The best order of 9 unequal ions on a ring

9 classical particles move on a circle of radius 1: 2 of kind A (charge q = 1), 4 of kind B (charge q = 2), 2 of kind C (charge q = 4) and 1 of kind D (charge q = 6). A pair at chord distance r adds qq′/r. Find the order in the ground state, and enclose its energy E₀.

Bounds, including the cost of other orders, are rounded outwards (lower ones down, upper ones up), and the closest rival's energy down and its slack up. Percentages come from the printed bounds.

Clusters first. Each pair is best off diametrically opposite, which gives AA 1 × 0.5, AB 8 × 1, AC 4 × 2, AD 2 × 3, BB 6 × 2, BC 8 × 4, BD 4 × 6, CC 1 × 8, CD 2 × 12. So E₀ ≥ 122.5. The sum of a triple's three such pair energies has the minimum (certified as below) AAB 2.859 (×4), AAC 5.032 (×2), AAD 7.158 (×1), ABB 4.569 (×12), ABC 7.859 (×16), ABD 11.073 (×8), ACC 13.321 (×2), ACD 18.665 (×4), BBB 6.928 (×4), BBC 11.437 (×12), BBD 15.816 (×6), BCC 18.276 (×4), BCD 24.912 (×8), CCD 36.823 (×1). Each pair lies in 7 triples, and dividing the total by 7 gives E₀ ≥ 138.31. The 126 clusters of 4, divided by 21, give 150.90. The 126 clusters of 5, divided by 35, give 161.60.

In a fixed cyclic order a pair's angle θ stays between 0 and 2π, and with r = 2 sin(θ/2) its energy has a second derivative of at least (1/8)qq′. Under shifts δ with Σqδ = 0, the pairs' Taylor terms ½ × (1/8)qq′(δ − δ′)² add up to (3/2)Σqδ², as Σq = 24. So trial angles with net torques G (per radian) bound their whole order by E ≥ E_trial − Σ (1/6)G²/q. Take ABCBBCBAD at 0, 28.9, 73.6, 118, 152.7, 197.1, 241.7, 270.7, 315.3 degrees. For each later particle, a row gives the distance, the pair energy and the torque on that particle, each calculated from the angles.
A₁ | 0.499, 4.00745, 7.7758 | 1.198, 3.33877, 2.2315 | 1.714, 1.16663, 0.3505 | 1.944, 1.02907, 0.125 | 1.978, 2.02248, −0.152 | 1.717, 1.16481, −0.3479 | 1.406, 0.71147, −0.3601 | 0.761, 7.88927, −9.5942
B₂ | 0.761, 10.51902, 12.7922 | 1.403, 2.85091, 1.448 | 1.764, 2.26725, 0.6053 | 1.989, 4.0213, 0.2078 | 1.919, 2.08482, −0.3068 | 1.716, 1.16541, −0.3487 | 1.198, 10.0163, −6.6945
C₃ | 0.756, 10.58647, 12.9707 | 1.274, 6.28189, 3.8035 | 1.762, 9.08172, 2.4399 | 1.989, 4.02167, 0.2096 | 1.978, 2.02248, −0.152 | 1.717, 13.97766, −4.1744
B₄ | 0.596, 6.70673, 10.7334 | 1.274, 6.28189, 3.8035 | 1.763, 2.26831, 0.6069 | 1.944, 1.02907, 0.125 | 1.977, 6.06903, −0.4616
B₅ | 0.756, 10.58647, 12.9707 | 1.402, 2.85344, 1.4518 | 1.714, 1.16663, 0.3505 | 1.977, 6.06984, 0.4644
C₆ | 0.759, 10.5414, 12.8513 | 1.198, 3.33877, 2.2315 | 1.716, 13.98496, 4.1849
B₇ | 0.501, 3.99393, 7.7217 | 1.198, 10.0163, 6.6945
A₈ | 0.759, 7.90605, 9.6385
particle | G | slack
A₁ | −0.0286 | 0.00014
B₂ | 0.0725 | 0.00044
C₃ | −0.0736 | 0.00023
B₄ | −0.038 | 0.00012
B₅ | 0.0298 | 7.4×10⁻⁵
C₆ | 0.0022 | 2.0×10⁻⁷
B₇ | 0.0487 | 0.00020
A₈ | −0.0706 | 0.00083
D₉ | 0.0576 | 9.2×10⁻⁵
The rows' pair energies sum to 21.32995 + 32.92501 + 45.97189 + 22.35503 + 20.67638 + 27.86513 + 14.01023 + 7.90605. The minimum for ABCBBCBAD is therefore in [193.0375, 193.0397].

trial for ABCBBCBAD | lower | upper | gap/E₀
equal spacing | 160 | 195 | 18%
equilibrium rounded to 5° | 191.0 | 193.3 | 1.2%
equilibrium rounded to 1° | 192.94 | 193.05 | 0.057%
equilibrium rounded to 0.1° | 193.0375 | 193.0397 | 0.0011%
Measured from the final upper bound, the cluster bounds leave 37%, 28%, 22% and 16%.

The closest rival, ABBCBCBAD, taken at 0, 28.5, 62.9, 107.3, 152.3, 197.3, 242.1, 271, 315.7, has the torques 0.036, −0.038, 0.042, −0.034, −0.039, 0.107, −0.073, 0.049, −0.049, so it can't go below its energy less its slack, 193.0527 − 0.0021 = 193.0506. Certifying all 216 orders (up to rotation and reflection) at their equilibria, in interval arithmetic, took 1.1 s. The table has the lowest 14 and the highest two.
rank | order | spacings, each to the nearest degree | E, at least
1 | ABCBBCBAD | 29, 45, 44, 35, 44, 45, 29, 45, 45 | 193.03951
2 | ABBCBCBAD | 28, 34, 44, 45, 45, 45, 29, 45, 44 | 193.0526
3 | ABBCACBBD | 28, 34, 44, 38, 38, 45, 35, 53, 44 | 193.0657
4 | ABCACBBBD | 29, 45, 38, 38, 44, 34, 35, 53, 45 | 193.0696
5 | ABBCBBCAD | 28, 34, 44, 44, 35, 45, 39, 46, 44 | 193.0772
6 | ABCBBCABD | 29, 45, 44, 35, 44, 37, 29, 53, 45 | 193.0973
7 | ABCBBBCAD | 29, 45, 44, 34, 34, 44, 39, 46, 45 | 193.0984
8 | ABCABCBBD | 29, 44, 37, 28, 44, 45, 35, 53, 45 | 193.1041
9 | ABCBACBBD | 29, 45, 44, 28, 37, 44, 35, 53, 45 | 193.1046
10 | ABBCBCABD | 28, 34, 44, 45, 45, 37, 29, 53, 44 | 193.1076
11 | ABACBCBBD | 28, 28, 37, 45, 45, 45, 35, 53, 44 | 193.1205
12 | ABBBCBCAD | 28, 34, 34, 44, 45, 45, 39, 46, 44 | 193.1212
13 | AACBBCBBD | 23, 37, 44, 35, 44, 45, 35, 53, 44 | 193.1220
14 | ABBDABCBC | 28, 35, 53, 45, 29, 45, 45, 45, 37 | 193.1241
215 | AABBBCDCB | 20, 26, 33, 34, 45, 66, 66, 44, 26 | 194.26
216 | AABBCDCBB | 20, 26, 34, 44, 66, 66, 44, 34, 26 | 194.28
The first equilibrium's energy is at most 193.03952. So 193.03951 ≤ E₀ ≤ 193.03952, and the ground state is ABCBBCBAD. Any inequivalent order costs at least 0.013 more, about 0.0067% of E₀.